Where Temple's bound loses for ¹Σ⁺, ³Σ⁺ and ³Π in He₃⁴⁺ beside a charge −1/2 (line, R = 1.25 bohr)

Two electrons move in the continuum around fixed point charges: He(1), He(2), He(3) and X lie on a line in that order, with spacing R, where R = 1.25. In atomic units Ĥ = h₁ + h₂ + 1/r₁₂, with h = −∇²/2 − 2/r_He(1) − 2/r_He(2) − 2/r_He(3) + (1/2)/r_X. Energies omit the Coulomb energy among the centres, −1/1.25 + 2·4/1.25 − 1/2.5 + 4/2.5 − 1/3.75 ≈ 6.533. The point group is C∞v, of whose rotations about the z axis only multiples of 45° are used to sort the states. In each of the sectors ¹Σ⁺ (totally symmetric), ³Σ⁺ and ³Π (transforming like x), the levels are E₀ ≤ E₁ ≤ …, with each multiplet counted once. How is a trial function's residual spread over kinetic energy, and what does weighting it gain?

Bounds are rounded outwards (lower ones and ρ down, upper ones up), and gaps and percentages come from the printed numbers. Gaps, w and w·m are rounded up, and shares of ‖r‖² down.

Certified lower bounds on the levels of h include −5.133 (1σ), −4.081 (2σ), −3.192 (3σ), −2.500 (1π) and −1.728 (2π). Their sums bound the levels of Ĥ, as the repulsion is positive. Bazley's projection, 1/r₁₂ ≥ (Q r₁₂ Q)⁻¹ with Q spanned by the pairs of 43 orbitals, restores part of it:

sector | some low configurations without repulsion | Bazley's E₀ ≥ | Bazley's E₁ ≥
¹Σ⁺ | (1σ)² −10.266, 1σ 2σ −9.214, 1σ 3σ −8.325 | −9.248 | −8.260
³Σ⁺ | 1σ 2σ −9.214, 1σ 3σ −8.325, 2σ 3σ −7.273 | −8.593 | −7.643
³Π | 1σ 1π −7.633, 1σ 2π −6.861, 2σ 1π −6.581 | −7.003 | −6.362

For a normalized ψ of K symmetrized correlated Gaussians, λ = ⟨Ĥ⟩ is an upper bound and r = (Ĥ − λ)ψ is the residual. If λ < ρ ≤ E₁, then (Ĥ − E₀)(Ĥ − ρ) ≥ 0, which gives Temple's E₀ ≥ λ − ‖r‖²/(ρ − λ). Even with half its kinetic energy, h is certified to stay above −7.7. So with T the electrons' kinetic energy and any s > 0, Ĥ + c ≥ (T + s)/2 for c = 15.4 + s/2. Dividing the product by Ĥ + c discounts the residual's short wavelengths, and gives the weighted bound E₀ ≥ λ − μ(ρ + c)/(ρ − λ) for a certified μ ≥ 2⟨r|(T + s)⁻¹|r⟩. Both norms are rounded up far enough to cover the rounding of λ.

Both norms come from m(t) = ⟨r|exp(−tT)|r⟩, in which kinetic energies above about 1/t are damped: ‖r‖² = m(0), and μ must be at least 2∫exp(−st)m(t)dt over t > 0. That integrand is convex, so trapezoids overestimate it, and any μ ≥ Σ w·m will do. The weight w is exp(−st) times the lengths of the intervals beside t, with 2/s for the unbounded one. Each sector's first table has m for several bases, and that sum for the largest, all rounded up. Its second compares some smaller bases' gaps with their error, estimated by the height δ of their λ above the best one.

¹Σ⁺ has ρ = −8.26, s = 2 and c = 16.4:

t | m, K = 16 | m, K = 64 | m, K = 256 | w | w·m
0 | 5.19 | 1.22 | 0.188 | 5.00×10⁻⁶ | 9.40×10⁻⁷
5×10⁻⁶ | not computed | not computed | 0.0253 | 2.00×10⁻⁵ | 5.06×10⁻⁷
2×10⁻⁵ | not computed | not computed | 0.0103 | 9.50×10⁻⁵ | 9.79×10⁻⁷
0.0001 | not computed | 0.250 | 0.00296 | 0.000480 | 1.43×10⁻⁶
0.0005 | 2.40 | 0.0874 | 0.000791 | 0.00190 | 1.51×10⁻⁶
0.002 | 1.21 | 0.0312 | 0.000279 | 0.00947 | 2.65×10⁻⁶
0.01 | 0.343 | 0.00849 | 7.92×10⁻⁵ | 0.0471 | 3.74×10⁻⁶
0.05 | 0.0653 | 0.00159 | 1.38×10⁻⁵ | 0.172 | 2.38×10⁻⁶
0.2 | 0.00863 | 0.000184 | 1.74×10⁻⁶ | 0.637 | 1.11×10⁻⁶
1 | 0.000582 | 1.25×10⁻⁵ | 7.83×10⁻⁸ | 0.244 | 1.92×10⁻⁸

The sum is at most 1.53×10⁻⁵. With μ = 1.53×10⁻⁵ and λ = −9.199145 the gap is 1.53×10⁻⁵·8.14/0.939145 ≤ 0.000133, against Temple's 0.188/0.939145 ≤ 0.201. So E₀ ∈ [−9.199278, −9.199145].

K | λ | δ | ‖r‖² | μ | Temple gap/δ | weighted gap/δ
2 | −8.748 | 0.451 | 9.34 | 0.583 | 42 | 22
4 | −8.989 | 0.210 | 9.40 | 0.367 | 61 | 20
8 | −9.119 | 0.0801 | 7.80 | 0.167 | 113 | 20
16 | −9.176 | 0.0231 | 5.19 | 0.0518 | 245 | 20
32 | −9.1947 | 0.00445 | 2.89 | 0.0116 | 695 | 23

³Σ⁺ has ρ = −7.643, s = 2 and c = 16.4:

t | m, K = 16 | m, K = 64 | m, K = 256 | w | w·m
0 | 5.33 | 1.32 | 0.181 | 5.00×10⁻⁶ | 9.05×10⁻⁷
5×10⁻⁶ | not computed | not computed | 0.0175 | 2.00×10⁻⁵ | 3.50×10⁻⁷
2×10⁻⁵ | not computed | not computed | 0.00644 | 9.50×10⁻⁵ | 6.12×10⁻⁷
0.0001 | not computed | 0.238 | 0.00213 | 0.000480 | 1.03×10⁻⁶
0.0005 | 2.29 | 0.0662 | 0.000728 | 0.00190 | 1.39×10⁻⁶
0.002 | 1.01 | 0.0234 | 0.000291 | 0.00947 | 2.76×10⁻⁶
0.01 | 0.269 | 0.00654 | 8.82×10⁻⁵ | 0.0471 | 4.16×10⁻⁶
0.05 | 0.0530 | 0.00115 | 1.58×10⁻⁵ | 0.172 | 2.72×10⁻⁶
0.2 | 0.00787 | 0.000140 | 2.11×10⁻⁶ | 0.637 | 1.35×10⁻⁶
1 | 0.000383 | 1.11×10⁻⁵ | 1.20×10⁻⁷ | 0.244 | 2.93×10⁻⁸

The sum is at most 1.54×10⁻⁵. With μ = 1.54×10⁻⁵ and λ = −8.580682 the gap is 1.54×10⁻⁵·8.757/0.937682 ≤ 0.000144, against Temple's 0.181/0.937682 ≤ 0.194. So E₀ ∈ [−8.580826, −8.580682].

K | λ | δ | ‖r‖² | μ | Temple gap/δ | weighted gap/δ
2 | −7.998 | 0.583 | 9.47 | 0.734 | 46 | 31
4 | −8.331 | 0.250 | 10.3 | 0.384 | 60 | 20
8 | −8.495 | 0.0857 | 7.80 | 0.160 | 107 | 19
16 | −8.560 | 0.0207 | 5.33 | 0.0437 | 281 | 20
32 | −8.5769 | 0.00378 | 2.78 | 0.00867 | 788 | 22

³Π has ρ = −6.362, s = 5 and c = 17.9 (its Gaussians also reach ³Φ, which Bazley's bound puts above −5.823):

t | m, K = 16 | m, K = 64 | m, K = 256 | w | w·m
0 | 2.26 | 0.660 | 0.119 | 2.00×10⁻⁵ | 2.38×10⁻⁶
2×10⁻⁵ | not computed | not computed | 0.00926 | 0.000100 | 9.26×10⁻⁷
0.0001 | not computed | 0.132 | 0.00360 | 0.000480 | 1.73×10⁻⁶
0.0005 | 0.824 | 0.0474 | 0.00145 | 0.00190 | 2.76×10⁻⁶
0.002 | 0.359 | 0.0213 | 0.000692 | 0.00941 | 6.52×10⁻⁶
0.01 | 0.124 | 0.00698 | 0.000274 | 0.0457 | 1.26×10⁻⁵
0.05 | 0.0354 | 0.00143 | 6.65×10⁻⁵ | 0.148 | 9.85×10⁻⁶
0.2 | 0.00570 | 0.000188 | 9.44×10⁻⁶ | 0.203 | 1.92×10⁻⁶

The sum is at most 3.87×10⁻⁵. With μ = 3.87×10⁻⁵ and λ = −6.991028 the gap is 3.87×10⁻⁵·11.538/0.629028 ≤ 0.000710, against Temple's 0.119/0.629028 ≤ 0.190. So E₀ ∈ [−6.991738, −6.991028].

K | λ | δ | ‖r‖² | μ | Temple gap/δ | weighted gap/δ
2 | −6.694 | 0.297 | 5.16 | 0.228 | 52 | 27
4 | −6.872 | 0.119 | 5.17 | 0.166 | 85 | 32
8 | −6.947 | 0.0440 | 3.63 | 0.0577 | 141 | 26
16 | −6.980 | 0.0110 | 2.26 | 0.0182 | 332 | 31
32 | −6.9889 | 0.00213 | 1.25 | 0.00386 | 936 | 33

At most 2.72 m(t) of ‖r‖² can lie at kinetic energies T < 1/t, so the rest lies higher. That share is shown for the largest basis, using a lower bound on its ‖r‖². The table also gives the factors by which the error and the two norms fall as K grows, and the enclosure's width relative to the ionization energy (the ion's ground energy, from a separate trial function, less this level's upper bound: −5.129 + 9.199 = 4.070 for ¹Σ⁺, −5.129 + 8.580 = 3.451 for ³Σ⁺, −5.129 + 6.991 = 1.862 for ³Π).

sector | share of ‖r‖² | K | δ falls by | μ by | ‖r‖² by | width | seconds for the largest basis
¹Σ⁺ | 1 − 2.72·0.0103/0.187 ≥ 85% at T > 50000 | 8 → 32 | 18 | 14 | 2.7 | 0.0033% | 48
³Σ⁺ | 1 − 2.72·0.0175/0.180 ≥ 73% at T > 200000 | 8 → 32 | 23 | 18 | 2.8 | 0.0042% | 50
³Π | 1 − 2.72·0.00926/0.118 ≥ 78% at T > 50000 | 8 → 32 | 21 | 15 | 2.9 | 0.038% | 78